Ground-state bootstrap of an anharmonic well in a magnetic field

A spinless particle of unit mass and charge moves in ℝ³, with ħ = 1, in a uniform field B = 1 along z. H = ½(p − A)² + V, with A = ½B(−y, x, 0) and
  V = 2(x² + y² + z²) + 0.1(x² + y² + z²)².
Bound the ground energy E₀ on both sides.

Bounds, including those on trial energies, are rounded outwards (lower ones down, upper ones up). Widths, growth factors and percentages come from the printed numbers, and keep two significant digits.

Expanded,
  H = 0.5p_x² + 0.5p_y² + 0.5p_z² − 0.5xp_y + 0.5yp_x + 0.1x⁴ + 0.2x²y² + 0.2x²z² + 0.1y⁴ + 0.2y²z² + 0.1z⁴ + 2.125x² + 2.125y² + 2z².
Means are averaged over the symmetries z → −z; (x, y) → (−x, −y); y → −y with complex conjugation; (x, y) → (y, −x). H also conserves xp_y − yp_x. The equations of motion are
  i[H, x] = p_x + 0.5y
  i[H, y] = p_y − 0.5x
  i[H, z] = p_z
  i[H, p_x] = 0.5p_y − 0.4x³ − 0.4xy² − 0.4xz² − 4.25x
  i[H, p_y] = −0.5p_x − 0.4x²y − 0.4y³ − 0.4yz² − 4.25y
  i[H, p_z] = −0.4x²z − 0.4y²z − 0.4z³ − 4z
and stationarity gives
  O = xp_x: ⟨p_x²⟩ + 0.5⟨xp_y⟩ + 0.5⟨yp_x⟩ − 0.4⟨x⁴⟩ − 0.4⟨x²y²⟩ − 0.4⟨x²z²⟩ − 4.25⟨x²⟩ = 0
  O = yp_y: ⟨p_y²⟩ − 0.5⟨xp_y⟩ − 0.5⟨yp_x⟩ − 0.4⟨x²y²⟩ − 0.4⟨y⁴⟩ − 0.4⟨y²z²⟩ − 4.25⟨y²⟩ = 0
  O = zp_z: ⟨p_z²⟩ − 0.4⟨x²z²⟩ − 0.4⟨y²z²⟩ − 0.4⟨z⁴⟩ − 4⟨z²⟩ = 0
No operator lowers the ground energy, so ⟨O†[H, O]⟩ ≥ 0:
  O = x − iy: −⟨xp_y⟩ + ⟨yp_x⟩ + 0.5⟨x²⟩ + 0.5⟨y²⟩ + 1 ≥ 0
  O = p_x + ip_y: −0.5⟨p_x²⟩ − 0.5⟨p_y²⟩ + 0.4⟨x³p_y⟩ − 0.4⟨x²yp_x⟩ + 0.4⟨xy²p_y⟩ + 0.4⟨xz²p_y⟩ − 0.4⟨y³p_x⟩ − 0.4⟨yz²p_x⟩ + 4.25⟨xp_y⟩ − 4.25⟨yp_x⟩ + 0.8⟨x²⟩ + 0.8⟨y²⟩ + 0.4⟨z²⟩ + 4.25 ≥ 0
  O = p_x − ip_y: 0.5⟨p_x²⟩ + 0.5⟨p_y²⟩ − 0.4⟨x³p_y⟩ + 0.4⟨x²yp_x⟩ − 0.4⟨xy²p_y⟩ − 0.4⟨xz²p_y⟩ + 0.4⟨y³p_x⟩ + 0.4⟨yz²p_x⟩ − 4.25⟨xp_y⟩ + 4.25⟨yp_x⟩ + 0.8⟨x²⟩ + 0.8⟨y²⟩ + 0.4⟨z²⟩ + 4.25 ≥ 0
  O = p_x − ix: −⟨p_x²⟩ + 0.5⟨xp_y⟩ − 0.5⟨yp_x⟩ − 0.4⟨x⁴⟩ − 0.4⟨x²y²⟩ − 0.4⟨x²z²⟩ − 3.65⟨x²⟩ + 0.2⟨y²⟩ + 0.2⟨z²⟩ + 2.625 ≥ 0
  O = p_z − iz: −⟨p_z²⟩ − 0.4⟨x²z²⟩ − 0.4⟨y²z²⟩ − 0.4⟨z⁴⟩ + 0.2⟨x²⟩ + 0.2⟨y²⟩ − 3.4⟨z²⟩ + 2.5 ≥ 0
Products of x and p are Weyl-ordered.

The lowest Landau level and V ≥ 0 give E₀ ≥ 0.5. With mixed moments, H equals 3.09 + Σ v†Gv, where the positive pivots of G's Gaussian elimination show that it is a sum of squares:
  v = (x² + y² + z², 1), G = [0.1, −0.0712; −0.0712, 0.06], pivots ≈ 0.10, 0.0093
    v†Gv = 0.1x⁴ + 0.2x²y² + 0.2x²z² + 0.1y⁴ + 0.2y²z² + 0.1z⁴ − 0.1424x² − 0.1424y² − 0.1424z² + 0.06
  v = (p_y, ip_x, iy, x), G = [0.5, −0.117, −1.06, −0.25; −0.117, 0.5, 0.25, 1.06; −1.06, 0.25, 2.2674, 0.532; −0.25, 1.06, 0.532, 2.2674], pivots ≈ 0.50, 0.47, 0.020, 0.020
    v†Gv = 0.5p_x² + 0.5p_y² − 0.5xp_y + 0.5yp_x + 2.2674x² + 2.2674y² − 2.12
  v = (ip_z, z), G = [0.5, 1.03; 1.03, 2.1424], pivots ≈ 0.50, 0.021
    v†Gv = 0.5p_z² + 2.1424z² − 1.03
So E₀ ≥ 3.09.

By themselves, squares O†O with O above weight 2 add nothing, since their leading terms can't cancel. They count in the rows that impose both ⟨O†O⟩ ≥ 0 and ⟨O†[H, O]⟩ ≥ 0. The weights are 1 for x, y and z and 2 for each momentum. The table has the least and greatest ⟨H⟩ that the constraints allow, for all O up to a weight, from exactly checked semidefinite duals. The width between them is relative to E₀ − min V ≈ 3.15.

constraints | free moments | lower | upper | width | seconds
squares only | 9 | 3.113 | none | — | 0.03
both, weight 2 | 9 | 3.113 | 3.182 | 0.022 | 0.06
both, weight 3 | 22 | 3.1464593 | 3.14696 | 1.6×10⁻⁴ | 0.1
both, weight 4 | 44 | 3.14646618 | 3.14646620 | 6.3×10⁻⁹ | 0.7

A trial state with 24 oscillator states a mode gives E₀ ≤ 3.14646619. With constraints left out at weight 3, each bound's distance from the opposite end of the best interval, [3.14646618, 3.14646619], grows by the factor in brackets:

restriction | lower | upper
momenta appear in no product | 3.14629 (×26) | 3.182 (×72)
no O above weight 2 mixes variables | 3.14607 (×58) | 3.1477 (×2.5)
⟨O†[H, O]⟩ ≥ 0 only to weight 2, stationarity kept | 3.113 (×4900) | 3.182 (×72)
⟨O†O⟩ only to weight 2 | 3.113 (×4900) | 3.182 (×72)

With ⟨H⟩ at most the trial state's energy, the constraints bound other means, beside uncertified values.

mean of | certified at weight 3 | an optimum with squares only
L = xp_y − yp_x | [−0.00001, 0.00001] | 0 within 10⁻⁴
x² + y² | [0.46086, 0.46088] | 0.47
(x² + y²)² | [0.42080, 0.42108] | 0.27

The trial states (x + iy)ᵐ exp(−(x² + y²)/4v − z²/0.96) have energies
  m = 0: 0.25/v + 152717/150000 + 4.346v + 0.8v² ≤ 3.147 at v = 0.23
  m = 1: 0.5/v + 77717/150000 + 8.692v + 2.4v² ≤ 4.819 at v = 0.23
At B = 0, weight 3 and a trial state put the ground energy in [3.088093, 3.088102], so the diamagnetic shift is in [0.05836418, 0.05837319]. Keeping the zero-field state adds B²⟨x² + y²⟩/8 ≈ 0.059140, which is 1.3% above the shift's upper bound. In other fields, at weight 3, with ⟨xp_y − yp_x⟩ in [−0.0001, 0.0001] in each:

B | E₀
0.5 | [3.10282, 3.10340]
1.5 | [3.21735, 3.21777]
2 | [3.31310, 3.31345]